Staging in an intercalation compound, with V₂, V₃, V₄ and μ

Each gallery of an infinite layered host is empty or full, n = 0 or 1, and full galleries must be at least 2 apart. The energy is the sum over i of w = V₂nᵢ₋₂nᵢ + V₃nᵢ₋₃nᵢ + V₄nᵢ₋₄nᵢ − μnᵢ. Bound the least energy per gallery, E₀, over all sequences, for (V₂, V₃, V₄, μ) = (6, 4, 3, 10), (4, 2, 2, 5) and (1, 1, 3, 9).

A sequence is a walk v → v′ on 8 states, the last four symbols, and w(x) is the cost of appending x, with × if that is forbidden. For any function u, u(v′) − u(v) telescopes, so E₀ ≥ min [w + u(v′) − u(v)] over all steps. Any cycle's mean cost is an upper bound, and the best u reaches the minimum mean cycle.

For (6, 4, 3, 10), no step is cheaper than appending 1 to 0000, so E₀ ≥ −10. Howard's policy iteration chooses one step p from each state, at first the cheapest. It keeps the best cycle, reroutes the states that miss it, and solves u(v) = w − (cycle mean) + u(v′) along p. The next round takes the steps of least w + u(v′). The table gives each round's p, after rerouting, and its u.

v | w(0) | w(1) | p₁ | u₁ | p₂ | u₂
0000 | 0 | −10 | 1 | −25/2 | 1 | 0
0001 | 0 | × | 0 | −3 | 0 | 8
0010 | 0 | −4 | 1 | −7/2 | 0 | 6
0100 | 0 | −6 | 1 | −17/2 | 0 | 4
0101 | 0 | × | 0 | 0 | 0 | 8
1000 | 0 | −7 | 1 | −19/2 | 0 | 2
1001 | 0 | × | 0 | −3 | 0 | 8
1010 | 0 | −1 | 1 | −1/2 | 0 | 6

Gaps are relative to the full range of the energy per gallery, from the minimum to the maximum mean cycle, 2.
Round 1: repeating (01) gives E₀ ≤ −1/2. The worst step, 1010 → 0100, gives E₀ ≥ −17/2 + 1/2 = −8, a gap of 375%.
Round 2: repeating (10000) gives E₀ ≤ −2. Take u = u₂. Then no excess Δ = w + u(v′) − u(v) + 2 is negative:

v | u | Δ(0) | Δ(1)
0000 | 0 | 2 | 0
0001 | 8 | 0 | ×
0010 | 6 | 0 | 0
0100 | 4 | 0 | 0
0101 | 8 | 0 | ×
1000 | 2 | 0 | 1
1001 | 8 | 0 | ×
1010 | 6 | 0 | 3

Δ vanishes along 1001 → 0010 → 0100 → 1001, which repeats (001), which is stage 3, so E₀ = (V₃ − μ)/3 = −2. Other cycles, such as (00001) and (00101), have no excess either. In all, 10 steps on 8 states lie on such cycles. The largest eigenvalue of their adjacency matrix is the root 1.3422 of x⁷ − x⁴ − 2x² − 1, whose logarithm, 0.294, is the residual entropy per gallery. Now vary μ alone. As E₀ is concave, certificates at the crossings and limits (not shown) prove the whole table.

a ground state | E₀ | range
(0) | 0 | μ ≤ 0
(00001) | −μ/5 | 0 ≤ μ ≤ 10
(00101) | (10 − 2μ)/5 | 10 ≤ μ ≤ 25
(01) | (9 − μ)/2 | μ ≥ 25

For (4, 2, 2, 5), no step is cheaper than appending 1 to 0000, so E₀ ≥ −5.

v | w(0) | w(1) | p₁ | u₁ | p₂ | u₂
0000 | 0 | −5 | 1 | −17/5 | 1 | −3
0001 | 0 | × | 0 | 4/5 | 0 | 1
0010 | 0 | −1 | 1 | 0 | 0 | 0
0100 | 0 | −3 | 1 | −7/5 | 1 | −1
0101 | 0 | × | 0 | 1/5 | 0 | 1
1000 | 0 | −3 | 1 | −7/5 | 0 | −2
1001 | 0 | × | 0 | 4/5 | 0 | 1
1010 | 0 | 1 | 0 | −3/5 | 0 | 0

Gaps are relative to the full range, 3/2.
Round 1: repeating (10010) gives E₀ ≤ −4/5. The worst step, 1000 → 0000, gives E₀ ≥ −17/5 + 7/5 = −2, a gap of 80%.
Round 2: repeating (010) gives E₀ ≤ −1. Take u = u₂. Then no excess Δ = w + u(v′) − u(v) + 1 is negative:

v | u | Δ(0) | Δ(1)
0000 | −3 | 1 | 0
0001 | 1 | 0 | ×
0010 | 0 | 0 | 1
0100 | −1 | 0 | 0
0101 | 1 | 0 | ×
1000 | −2 | 0 | 1
1001 | 1 | 0 | ×
1010 | 0 | 0 | 3

Δ vanishes along 1001 → 0010 → 0100 → 1001, which repeats (001), which is stage 3, so E₀ = (V₃ − μ)/3 = −1. Other cycles, such as (00001), have no excess either. In all, 7 steps on 6 states lie on such cycles. The largest eigenvalue of their adjacency matrix is the root 1.1939 of x⁵ − x² − 1, whose logarithm, 0.177, is the residual entropy per gallery. Now vary μ alone.

a ground state | E₀ | range
(0) | 0 | μ ≤ 0
(00001) | −μ/5 | 0 ≤ μ ≤ 5
(001) | (2 − μ)/3 | 5 ≤ μ ≤ 8
(00101) | (6 − 2μ)/5 | 8 ≤ μ ≤ 18
(01) | (6 − μ)/2 | μ ≥ 18

For (1, 1, 3, 9), no step is cheaper than appending 1 to 0000, so E₀ ≥ −9.

v | w(0) | w(1) | p₁ | u₁ | p₂ | u₂ | p₃ | u₃ | p₄ | u₄
0000 | 0 | −9 | 1 | −19/2 | 1 | −11/3 | 1 | −13/5 | 1 | −13/5
0001 | 0 | × | 0 | −3 | 0 | 8/3 | 0 | 16/5 | 0 | 16/5
0010 | 0 | −8 | 1 | −11/2 | 0 | 0 | 1 | 0 | 1 | 0
0100 | 0 | −8 | 1 | −17/2 | 1 | −8/3 | 1 | −8/5 | 1 | −8/5
0101 | 0 | × | 0 | 0 | 0 | 8/3 | 0 | 24/5 | 0 | 24/5
1000 | 0 | −6 | 1 | −13/2 | 0 | −1 | 0 | 3/5 | 1 | 2/5
1001 | 0 | × | 0 | −3 | 0 | 8/3 | 0 | 16/5 | 0 | 16/5
1010 | 0 | −5 | 1 | −5/2 | 0 | 0 | 0 | 8/5 | 0 | 8/5

Gaps are relative to the full range, 16/5.
Round 1: repeating (01) gives E₀ ≤ −5/2. The worst step, 1010 → 0100, gives E₀ ≥ −17/2 + 5/2 = −6, a gap of 109%.
Round 2: repeating (010) gives E₀ ≤ −8/3. The worst step, 0010 → 0101, gives E₀ ≥ −8 + 8/3 = −16/3, a gap of 83%.
Round 3: repeating (10010) gives E₀ ≤ −16/5. The worst step, 1000 → 0001, gives E₀ ≥ −6 + 16/5 − 3/5 = −17/5, a gap of 6.3%.
Round 4: repeating (10010) gives E₀ ≤ −16/5. Take u = u₄. Then no excess Δ = w + u(v′) − u(v) + 16/5 is negative:

v | u | Δ(0) | Δ(1)
0000 | −13/5 | 16/5 | 0
0001 | 16/5 | 0 | ×
0010 | 0 | 8/5 | 0
0100 | −8/5 | 26/5 | 0
0101 | 24/5 | 0 | ×
1000 | 2/5 | 1/5 | 0
1001 | 16/5 | 0 | ×
1010 | 8/5 | 0 | 7/5

Δ vanishes along 0101 → 1010 → 0100 → 1001 → 0010 → 0101, which repeats (00101), with spacings 3 and 2, so E₀ = (V₂ + V₃ − 2μ)/5 = −16/5. No other cycle ties. A cheapest fault, …(00101) 01 (00101)…, pays 7/5 on 1010 → 0101. Now vary μ alone.

a ground state | E₀ | range
(0) | 0 | μ ≤ 0
(00001) | −μ/5 | 0 ≤ μ ≤ 5/3
(0000101) | (1 − 2μ)/7 | 5/3 ≤ μ ≤ 9/4
(00101) | (2 − 2μ)/5 | 9/4 ≤ μ ≤ 16
(01) | (4 − μ)/2 | μ ≥ 16